Boundary terms in a cluster bound for the extended Hubbard model on the square lattice with flux π at n = 1

Spin-½ electrons move on an infinite two-dimensional lattice with sites A and B in each cell. Each cell's bonds, with the far end's cell offset in brackets, are of two types:
  α: A–B, B–A(1,0), with t = 1
  β: A–A(0,1), with t = 1; B–B(0,1), with t = −1
Each site has four bonds.

  H = Σ_bonds [−t T_ij + V q_i q_j] + Σ_sites (U/2) q_i²,

with T_ij = Σ_σ (c†_iσ c_jσ + h.c.) and q_i = n_i − 1. Here V = 2 and U = 3. There is n = 1 electron per site, and e is the ground-state energy per site.

Take the cluster A00 B00 A01 B01 A02 B02, with sites numbered 1 to 6 in that order. Sites are named by position, so B10 is site B of cell (1,0). Which equalities between the means of equivalent operators raise its lower bound on e most, starting from equal weights?

Bounds are rounded outwards (lower ones down, upper ones up). Gaps and percentages come from the printed numbers.

Averaging a ground state over the lattice's symmetries keeps its energy and gives equivalent terms equal means. All sites are equivalent. Symmetries may change signs of c, so within a type a hopping on a bond of opposite t counts with a minus sign. So if a cluster operator h has the same total coefficient, for each type of term, as one cell of H, then 2e = ⟨h⟩, which is at least the lowest level λ of h over all sectors of particle number and Sᶻ. Particle–hole symmetry makes a chemical potential unnecessary. A cluster's means refer to the lowest state of h, or to a mixture if there are several. The cluster has the bonds α 12 34 56, β 13 24 35 46. Equal weights give
  h = −(2/3)(T_12 + T_34 + T_56) − 0.5(T_13 + T_35) + 0.5(T_24 + T_46) + 0.5(q_1² + q_2² + q_3² + q_4² + q_5² + q_6²) + (4/3)(q_1 q_2 + q_3 q_4 + q_5 q_6) + (q_1 q_3 + q_2 q_4 + q_3 q_5 + q_4 q_6),
and e ≥ −3.3183. The largest sector has 400 states. Some of the means that should agree are (uncertified)
  q_1² 0.778, q_2² 0.778, q_3² 0.815, q_4² 0.815;
  T_12 1.234, T_34 0.875.

Upper bounds come from trial states. Uncorrelated sites, filled at random so as to minimize just the on-site terms, have energy 0. A Hartree–Fock state in a doubled cell (densities that differ by up to 1.87 on equivalent sites) gives e ≤ −2.8600. Separate strips holding 7/8 of the bonds, in matrix-product states of bond dimension 50, give e ≤ −2.7884. A gap is the distance from a lower bound to −2.8600, relative to the energy 2.8600 gained over the uncorrelated sites.

If operators F and G are equivalent in the lattice, a multiple of F − G may be added to h, and the best one forces ⟨F⟩ = ⟨G⟩. The sign changes can also make a mean vanish. Such operators are left out here, although forcing them to zero may gain more than any of these relations. Below, operators are averaged over the permutations generated by (1 5)(2 6). We write S_i for the spin at i, P_ij = c†_i↑ c†_i↓ c_j↓ c_j↑ + h.c., Y_ij = Σ_σ (c†_iσ c_jσ + h.c.)(n_i,−σ − n_j,−σ)² and R_kij = c†_k↑ c†_k↓ (c_i↓ c_j↑ + c_j↓ c_i↑) + h.c. For the five types of operator whose means disagree most, among simple ones on up to three orbitals, imposing just the most violated relation gives
  Y_12 − Y_34, with mean 0.389: e ≥ −3.2627;
  T_12 − T_34, with mean 0.359: e ≥ −3.2712;
  q_3² T_12 − q_1² T_34, with mean 0.337: e ≥ −3.2917;
  P_12 − P_34, with mean 0.111: e ≥ −3.3050;
  R_123 − R_314, with mean 0.075: e ≥ −3.3152.
Each step below makes such trials and keeps the best, reoptimizing all coefficients. An arrow is a translation, and ~ another symmetry.
step | F | G | their sites | ⟨F⟩, ⟨G⟩ before | both after | lower bound | its rise as a share of the starting gap
1 | Y_12 | Y_34 | A00 B00 → A01 B01 | 1.166, 0.777 | 0.965 | −3.2627 | 12%
2 | q_3 q_4 | q_1 q_2 | A01 B01 → A00 B00 | −0.716, −0.811 | −0.788 | −3.1863 | 17%
3 | S_3·S_4 | S_1·S_2 | A01 B01 → A00 B00 | −0.097, −0.113 | −0.097 | −3.1801 | 1.4%
4 | T_12 | T_34 | A00 B00 → A01 B01 | 1.052, 1.040 | 1.047 | −3.1788 | 0.3%
5 | P_34 | P_12 | A01 B01 → A00 B00 | 0.199, 0.176 | 0.190 | −3.1777 | 0.2%
6 | q_3 T_14 | q_1 T_23 | A01 A00 B01 ~ A00 B00 A01 | −0.093, −0.103 | −0.097 | −3.1775 | 0.04%
7 | q_3² T_12 | q_1² T_34 | A01 A00 B00 ~ A00 A01 B01 | 0.814, 0.804 | 0.811 | −3.1772 | 0.1%
8 | q_3 T_26 | q_4 T_15 | A01 B00 B02 ~ B01 A00 A02 | 0.005, −0.001 | 0.002 | −3.1772 | 0%

At step 2 the largest mismatch, 0.118 between q_2² T_34 and q_4² T_12, would have gained 0.0348, against 0.0764 for the one kept. Steps 1, 3, 5, 6, 7 and 8 bring in operators that h did not contain. Rounded to three decimals, the final certificate adds to h
  0.389(Y_12 − Y_34) + 3.205(q_3 q_4 − q_1 q_2) + 1.298(S_3·S_4 − S_1·S_2) + 0.474(T_12 − T_34) + 0.151(P_34 − P_12) + 0.118(q_3 T_14 − q_1 T_23) + 0.111(q_3² T_12 − q_1² T_34) + 0.031(q_3 T_26 − q_4 T_15).
With 0, 1, 2, … electrons the lowest levels are about 11.00, 2.63, −4.39, −5.38, −6.28, −6.354, −6.354, −6.354, −6.28, −5.38, −4.39, 2.63, 11.00. The proved minimum gives e ≥ −6.3543/2 ≥ −3.1772.

Optimizing the weights of H's terms imposes 7 relations and gives −3.1851. Whole families, with X_ij = Σ_σ (c†_iσ c_jσ + h.c.)(n_i,−σ − ½) and S_ij = ½ c†_i σ c_j + h.c. (σ being the Pauli matrices), add to that:
family | more relations | lower bound | share of that gap closed
+ S_i·S_j | 4 | −3.1777 | 2.3%
+ q_k² S_i·S_j | 19 | −3.1780 | 2.2%
+ q_i² q_j² | 4 | −3.1802 | 1.5%
+ P_ij | 4 | −3.1807 | 1.4%
+ Y_ij | 2 | −3.1811 | 1.2%
+ S_k·S_ij | 8 | −3.1815 | 1.1%
+ R_kij | 8 | −3.1841 | 0.3%
+ q_k² T_ij | 11 | −3.1842 | 0.3%
+ the families on up to two orbitals together | 20 | −3.1773 | 2.4%
+ the families on up to three orbitals together | 74 | −3.1759 | 2.8%
The single families' largest mismatches at the optimized weights are S_3·S_4 −0.096 against S_1·S_2 −0.110; q_1² S_3·S_4 −0.070 against q_3² S_1·S_2 −0.081; q_1² q_2² 0.804 against q_3² q_4² 0.789; P_34 0.215 against P_12 0.151; Y_12 1.029 against Y_34 1.004; S_3·S_14 −0.078 against S_1·S_23 −0.084; −R_423 0.164 against R_123 0.139; q_3² T_24 −0.329 against q_1² T_24 −0.338.
The families X_ij, q_k T_ij and q_i q_j, with 14 relations in all, gain next to nothing alone and have no row. The last row took 3 s from a warm start, and the eight chosen relations reach 99.1% of its gain over their starting point.

The gap 0.3159 of the best bound splits among the terms of H by the difference of their uncertified means (each T as on the first bond of its type):
term | coefficient per site | mean in the bound | in the best trial state | part of the gap
q_i² | 1.5 | 0.8290 | 0.9360 | 0.161
T_ij on α bonds | −1 | 1.0463 | 0.3562 | 0.690
q_i q_j on α bonds | 2 | −0.7900 | −0.8879 | −0.196
T_ij on β bonds | −1 | 0.4182 | 0.3562 | 0.062
q_i q_j on β bonds | 2 | −0.6875 | −0.8879 | −0.401

Result: −3.1759 ≤ e ≤ −2.8600, a gap of 11%. The lower bound comes from adding the families on up to three orbitals together, by a separate certificate that is not shown.